A wire with four sharp bends

A hard-walled strip of width 1 has mitred corners. Its centre line comes from infinity, turns 90° left at A, runs 2, turns 120° right at B, runs 2, turns 120° left at C, runs 2, turns 90° right at D, and goes on for ever. Bound the eigenvalues λₙ of −∇² below the continuum's edge π².

Bounds are rounded outwards (lower ones down, upper ones up). Gaps and binding energies come from the printed numbers.

Let the two leads start 1/4 beyond the first and last inner corners. Cut each lead off. A hard wall at the cut raises the levels. A Robin wall with the coefficient κ = √(t − ε), where t is that lead's threshold, can only lower any level that lies below the energy ε. With ε at the edge, finite elements (Lehmann–Goerisch from below, Ritz from above) bracket the count:

lead kept, in widths | Robin levels ≥ | hard levels ≤ | count | time
0 | 7.291, 8.335, 9.061, 9.663, 14.91 | 7.346, 8.742, 11.00 | 2 to 4 | 0.4 s
1/2 | 7.315, 8.490, 9.274, 9.706, 13.10 | 7.328, 8.622, 9.990 | 2 to 4 | 0.3 s
3/2 | 7.320, 8.548, 9.417, 9.750, 10.97 | 7.323, 8.564, 9.576, 9.966 | 3 to 4 | 0.5 s

Putting ε at each level gives the lower bounds below, and trial tails that decay at the rate κ give the upper ones. Binding is the edge minus the upper bound.

n | κ | lower | upper | binding/edge | gap/binding
1 | 1.595 | 7.32107 | 7.32195 | 25.8% | 0.035%
2 | 1.145 | 8.5546 | 8.5561 | 13.3% | 0.11%
3 | 0.6232 | 9.48011 | 9.48084 | 3.94% | 0.19%
4 | 0.2622 | 9.79998 | 9.80067 | 0.70% | 1.0%

So exactly four levels lie below the edge, and the hard walls miss one. By the same method, a lone bend has its lowest level in [9.1690, 9.1702] at 90° and [7.9131, 7.9186] at 120°. So by the upper bounds λ₁ binds 1.31 times as strongly as the sharpest bend alone. The table gives the trial probabilities (uncertified).

n | AB | BC | CD | both ends | sum as rounded
1 | 23.3% | 51.7% | 23.3% | 1.7% | 100.0%
2 | 32.2% | 20.1% | 32.2% | 15.4% | 99.9%
3 | 14.7% | 5.6% | 14.7% | 64.9% | 99.9%
4 | 10.9% | 11.0% | 10.9% | 67.2% | 100.0%